Weighted clusters for a compass–Heisenberg-type model on the face-centred cubic lattice, K = (1, 1), J = 0.1

Spins 1/2 with Pauli matrices σ = (X, Y, Z) sit on the infinite face-centred cubic lattice. Its 3D cell has one site (A), and A(1,0,0) is A shifted by (1,0,0) cells. Each cell's six bonds form two symmetry classes:
class 1, K₁ = 1: x-bond A–A(1,0,0); y-bond A–A(0,1,1) (making sheets)
class 2, K₂ = 1: x-bonds A–A(0,1,0), A–A(1,0,1); y-bonds A–A(0,0,1), A–A(1,−1,0) (making a connected net)
H = Σ K σᵞᵢσᵞⱼ + J Σ σᵢ·σⱼ counts each bond once, with J = 0.1. Here γ is the bond's own axis. Bound the ground-state energy per site, e.

Bounds are rounded outwards (lower ones down, upper ones up). Unless stated otherwise, gaps and percentages come from the printed numbers.

Let k₁, k₂ be the means of ⟨σᵞσᵞ⟩ over each class and c₁, c₂ those of ⟨σ·σ⟩ over each class. Then e = 2k₁ + 4k₂ + 0.2 c₁ + 0.4 c₂. A symmetry that permutes the bonds' axes permutes X, Y and Z with them, by a rotation that includes time reversal if the permutation is odd. One bond is diagonal in Bell states, with levels −1.3, −0.9, 1.1, 1.1. Term by term, e ≥ −6 × 1.3 = −7.8000.

Any state bounds e from above. These repeat a unit along the given cell vectors, perhaps with commuting or disjoint gates on top, so that interval arithmetic can evaluate them on the infinite lattice.
optimized unit | repeated by | e ≤
two unentangled spins | (1,0,1) (1,−1,−1) (0,1,0) | −3.2 + 10⁻⁶
two spins with 12 commuting gates exp(−iθSᶻSᶻ), one a bond, in local axes | (1,0,1) (1,−1,−1) (0,1,0) | −3.3338
one 10-site cluster | (2,−1,2) (1,2,1) (1,−1,−1) | −3.2575
one 10-site cluster joined by two 4-site and one 2-site gate | (2,−1,2) (1,2,1) (1,−1,−1) | −3.2923

For Anderson's cluster bound, spread one cell's total couplings, 2 for k₁, 4 for k₂, 0.2 for c₁ and 0.4 for c₂, over the matching terms in a cluster, to make an operator W. Averaged over its symmetry copies, ⟨W⟩ = e in the ground state, so e ≥ λ for its lowest eigenvalue λ. The weights can be tuned, and other terms added with weights that cancel over equivalent places, since neither changes that average. These are six of 50 clusters tried with tuned weights, each the best trade-off of bound and simplicity in its size range, except V, picked as a weaker contrast:
I, a triangle with two of its 22 neighbours: A, A(0,1,0), A(0,0,−1), A(1,0,0), A(−1,1,0)
II, a triangle with four of its 22 neighbours: A, A(0,1,0), A(0,0,−1), A(1,0,0), A(−1,0,−1), A(−1,1,0), A(0,−1,−1)
III, a class-1 square with five of its 26 neighbours: A, A(1,0,0), A(1,1,1), A(0,1,1), A(−1,1,1), A(0,1,0), A(1,0,1), A(0,0,1), A(−1,1,0)
IV, a class-2 square with seven of its 26 neighbours: A, A(0,1,0), A(1,1,1), A(1,0,1), A(0,1,1), A(1,0,0), A(0,0,−1), A(1,−1,0), A(0,−1,−1), A(0,0,1), A(−1,1,0)
V, A with eight of its twelve neighbours and two further sites: A, A(0,1,0), A(0,−1,0), A(0,0,1), A(0,0,−1), A(1,−1,0), A(−1,1,0), A(1,0,1), A(−1,0,−1), A(1,−1,1), A(−1,1,−1)
VI, a class-1 square with ten of its 26 neighbours: A, A(1,0,0), A(1,1,1), A(0,1,1), A(0,1,0), A(1,0,1), A(0,0,1), A(0,0,−1), A(1,1,0), A(1,−1,0), A(−1,1,0), A(2,0,1), A(0,2,1), A(1,1,2)

The table has certified lower bounds on e, with the number of free weights in brackets. The gap is from a row's best bound to the best trial state's energy, relative to that energy's magnitude, 3.3338.
cluster | sites | bonds by class | equal weights | tuned weights | added pair terms | added four-site terms | gap | seconds
I | 5 | 3+5 | −3.9057 | −3.8466 (12) | −3.8323 (24) | −3.8263 (42) | 15% | 0.2
II | 7 | 6+8 | −3.7627 | −3.6989 (24) | −3.6830 (60) | not run | 10% | 2
III | 9 | 7+14 | −3.7243 | −3.6228 (22) | −3.6013 (57) | not run | 8.0% | 5
IV | 11 | 9+18 | −3.7072 | −3.5592 (28) | −3.5329 (87) | not run | 6.0% | 45
V | 11 | 8+16 | −3.8007 | −3.7791 (2) | −3.6616 (7) | not run | 9.8% | 1
VI | 14 | 12+24 | −3.6075 | −3.5252 (6) | −3.5114 (18) | not run | 5.3% | 26
On VI, tuned weights close 30% of the gap from −3.6075 and added pair terms 5.0%. The 9 sites of III beat the 11 of V by 0.0603.

Number the sites of V from 1 to 11. Each row's terms share its weight evenly.
for | terms | equal weight | mean in a ground state of that W | tuned weight
k₁ | 2–5, 2–7, 3–4, 3–6, 4–8, 5–9, 6–8, 7–9 | 2 | −0.542 | 2
k₂ | 1–2, 1–3, 1–4, 1–5, 1–6, 1–7, 1–8, 1–9 | 2 | −0.594 | 3.5
k₂ | 2–11, 3–10, 4–10, 5–11, 6–10, 7–11, 8–10, 9–11 | 2 | −0.627 | 0.5
c₁ | 2–5, 2–7, 3–4, 3–6, 4–8, 5–9, 6–8, 7–9 | 0.2 | −1.272 | 0.2
c₂ | 1–2, 1–3, 1–4, 1–5, 1–6, 1–7, 1–8, 1–9 | 0.2 | −0.091 | 0.3
c₂ | 2–11, 3–10, 4–10, 5–11, 6–10, 7–11, 8–10, 9–11 | 0.2 | −0.014 | 0.1
Equal weights let k₂ be −0.627 on 2–11 but −0.594 on the equivalent 1–2. Tuning gives these two terms the weights 0.063 and 0.44, and both means become −0.607 in a mixture of the tuned W's lowest states. With these rounded weights, interval Cholesky factorization proves W ≥ −3.7794, so e ≥ −3.7794. The table's −3.7791 comes from a separate certificate, with the weights tuned to seven decimals.

That optimum still tells apart operators that the lattice makes equivalent. Added terms equalize the sets (a) and (b) in turn, each the best of up to four tried, using three of the five further free weights.
set | added terms | mean just before its turn | weight
(a) | X₁X₁₀, X₁X₁₁, Y₁Y₁₀, Y₁Y₁₁ | 0.506 | 0.5
(a) | X₂X₈, X₃X₉, Y₅Y₆, Y₄Y₇ | 0.677 | 0.4
(a) | X₅X₆, X₄X₇, Y₂Y₈, Y₃Y₉ | 0.322 | −0.9
(b) | Z₁Z₁₀, Z₁Z₁₁ | −0.012 | 0.2
(b) | Z₂Z₈, Z₅Z₆, Z₄Z₇, Z₃Z₉ | −0.044 | −0.2
The six earlier weights are now 2, 3, 1, 0.2, 0.2, 0.2. With this rounding, W ≥ −3.6624, so e ≥ −3.6624, a gain of 0.117. With unrounded weights, the two steps bring 97% and 3% of the gain. The table's −3.6616 comes from a separate certificate, with all seven free weights tuned to seven decimals.

The best lower bound is the table's entry for VI with added pair terms, whose certificate isn't printed. So −3.5114 ≤ e ≤ −3.3338, which is 0.1338 to 0.3114 below the unentangled state's −3.2. Diagonalizing 15 sites with periods (2,−1,2) (1,2,1) (1,−1,−2) gives an uncertified −1.8194, which the upper bound rules out for the infinite lattice.
uncertified mean | optimum of cluster VI | best trial state | difference × coefficient in e
k₁ | −0.5567 | −0.5261 | 0.0612
k₂ | −0.5459 | −0.5170 | 0.1156
c₁ | −1.1982 | −1.0748 | 0.0247
c₂ | 0.0633 | 0.0032 | −0.0240
The last column adds up to 0.1775, which differs from cluster VI's gap of 0.1776 owing to rounding.

Retuning cluster IV, without added terms, at other values of J gives these bounds, beside its uncertified means:
J | e ≥ | k₁ | k₂ | c₁ | c₂
−0.5 | −3.4765 | −0.19 | −0.17 | 0.72 | 0.85
−0.3 | −2.9170 | −0.48 | −0.52 | −0.70 | 0.24
−0.1 | −3.1601 | −0.54 | −0.56 | −1.07 | 0.11
0.3 | −4.0495 | −0.58 | −0.53 | −1.33 | 0.01
0.5 | −4.6015 | −0.58 | −0.50 | −1.37 | −0.04
0.9 | −5.8279 | −0.56 | −0.45 | −1.37 | −0.12
Used as a trial state at another J, the original ground state has energy e + (2c₁ + 4c₂)(J − 0.1), which can't be below that row's bound. Since e ≤ −3.3338, J = 0.9 gives 2c₁ + 4c₂ ≥ (−5.8279 + 3.3338)/0.8 ≥ −3.118 and J = −0.3 gives 2c₁ + 4c₂ ≤ (−2.9170 + 3.3338)/(−0.4) ≤ −1.042.